Certified bond orders and spin correlations of benzocyclooctatetraene in the extended Hubbard model

The molecule is C₁₂H₁₀, with the SMILES C1=CC=Cc2ccccc2C=C1. Its 12 carbons, numbered in that order, have one π orbital each, and the 13 bonds are 1–2–…–12, 1–12 and 5–10. The Hamiltonian is H = −t Σ hᵢⱼ + U Σ nᵢ↑nᵢ↓ + V Σ (nᵢ − 1)(nⱼ − 1), where hᵢⱼ = Σσ (c†ᵢσ cⱼσ + h.c.) hops along a bond. Here t = 1, U = 4 and V = 1.5 on the bonds, so energies are in units of t.

Consider the lowest state of this finite lattice model with 12 π electrons and total spin S = Sᶻ = 0, or the equal mixture if there are several. We bound its expectation values of 11 local operators X, such as h₃₄, n₄↑n₄↓ and S₃·S₄. A bond's order is ⟨hᵢⱼ⟩/2.

Bounds are rounded outwards (lower ones down, upper ones up, after a tiny safety margin that can shift even round values). Ratios and percentages come from the printed numbers.

The Hückel levels are ±2.283, ±1.752, ±1.514, ±1.251, ±0.916 and ±0.144, so 12 free electrons close a shell below a gap of 0.288. Atom by atom, the frontier orbitals are (0.35, 0.35, −0.30, −0.39, 0.24, 0.18, −0.21, −0.21, 0.18, 0.24, −0.39, −0.30) at −0.144 and (0.35, −0.35, −0.30, 0.39, 0.24, −0.18, −0.21, 0.21, 0.18, −0.24, −0.39, 0.30) at 0.144. A Lanczos vector of spin 0 over 853,776 determinants shows that the lowest singlet has ⟨H⟩ ≤ −9.4800, against −8.3046 for the best determinant found, a correlation energy of 1.1754. So that singlet's ⟨X⟩ lies between the least and greatest values over all moments that obey its ceiling on ⟨H⟩, make ⟨A†B⟩ a positive semidefinite matrix, and have ⟨A†Z⟩ = 0 for Z = Σnᵢ − 12 and the total Sᶻ and S⁺. They are also invariant under spin rotations, particle–hole conjugation and the symmetry (1↔2, 3↔12, 4↔11, 5↔10, 6↔9, 7↔8). A and B run over 1, cᵢσ, nᵢ, nᵢ↑nᵢ↓, cᵢ↑cᵢ↓ and the spins Sᵢ and the families below, together with adjoints, spin-rotated images and i ↔ j.

level | added | moments | ⟨H⟩ ≥ | room under the ceiling | room/correlation energy | seconds for all X
1 | nᵢ↓cᵢ↑ on the 12 atoms | 222 | −13.8735 | 4.3935 | 374% | 2.0
2 | c†ᵢσ cⱼσ′ and cᵢσ cⱼσ′ on the 13 bonds | 521 | −10.8409 | 1.3609 | 116% | 9.3
3 | Sᶻᵢcⱼ↑ + S⁻ᵢcⱼ↓ on the 13 bonds; nᵢcⱼ↑ on the 13 bonds; c†ⱼ↓cᵢ↑cᵢ↓ on the 13 bonds | 1484 | −10.1532 | 0.6732 | 57% | 82
4 | stationarity conditions, ⟨[H, A†B]⟩ = 0, true of any eigenstate, for A and B of the form cᵢ↑ or nᵢ↓cᵢ↑ | 1522 | −10.1428 | 0.6628 | 56% | 93

Each end of each interval on ⟨X⟩ has its own verified certificate.

X | free electrons | level 1 | level 2 | level 3 | level 4 | symmetry-averaged trial state
h₁₂ | 1.599 | [−1.96, 2.01] | [−0.47, 2.00] | [0.036, 1.926] | [0.120, 1.733] | 1.366
h₁,₁₂ | 0.883 | [−1.10, 2.01] | [−0.03, 1.92] | [0.172, 1.770] | [0.273, 1.664] | 0.796
h₃₄ | 1.649 | [−1.08, 2.01] | [0.14, 1.93] | [0.369, 1.837] | [0.440, 1.710] | 1.412
h₄₅ | 0.732 | [−1.10, 2.01] | [−0.01, 1.82] | [0.155, 1.641] | [0.238, 1.556] | 0.680
h₅₆ | 1.313 | [−1.10, 2.01] | [0.01, 1.83] | [0.265, 1.697] | [0.365, 1.579] | 1.159
h₃₄ − h₄₅ | 0.917 | [−2.60, 2.69] | [−1.37, 1.70] | [−1.083, 1.519] | [−0.956, 1.355] | 0.732
n₄↑n₄↓ | 0.250 | [−0.01, 0.51] | [0.01, 0.39] | [0.045, 0.313] | [0.078, 0.280] | 0.138
n₅↑n₅↓ | 0.250 | [0.00, 0.50] | [0.03, 0.41] | [0.069, 0.350] | [0.111, 0.321] | 0.180
S₁·S₁₁ | 0.000 | [−0.74, 0.74] | [−0.45, 0.56] | [−0.354, 0.447] | [−0.333, 0.410] | 0.083
S₃·S₄ | −0.255 | [−0.75, 0.75] | [−0.66, 0.21] | [−0.603, 0.070] | [−0.536, 0.062] | −0.412
S₄·S₅ | −0.050 | [−0.74, 0.74] | [−0.61, 0.24] | [−0.517, 0.120] | [−0.477, 0.115] | −0.115

No level proves that bond 3–4 has a higher order than 4–5, that the interaction lowers ⟨n₄↑n₄↓⟩, that the interaction lowers ⟨S₃·S₄⟩, that the spins on atoms 1 and 11 are ferromagnetically correlated or that the interaction lowers ⟨n₅↑n₅↓⟩, as in the trial state. Subtracting level 4's intervals of h₃₄ and h₄₅ would give [−1.116, 1.472], 1.12 times as wide as bounding the difference itself. Stationarity narrows the intervals by 7% for S₄·S₅ up to 25% for n₅↑n₅↓.

A worse trial state raises the ceiling. At level 3 the interval for h₄₅ then grows like this:

ceiling raised by | room | interval | width/√room
0 | 0.6732 | [0.155, 1.641] | 1.8
0.7 | 1.3732 | [−0.190, 1.846] | 1.7
2 | 2.6732 | [−0.645, 1.983] | 1.6
10 | 10.6732 | [−1.986, 2.001] | 1.2

From the first row to the third, the width goes as the room to the power 0.41.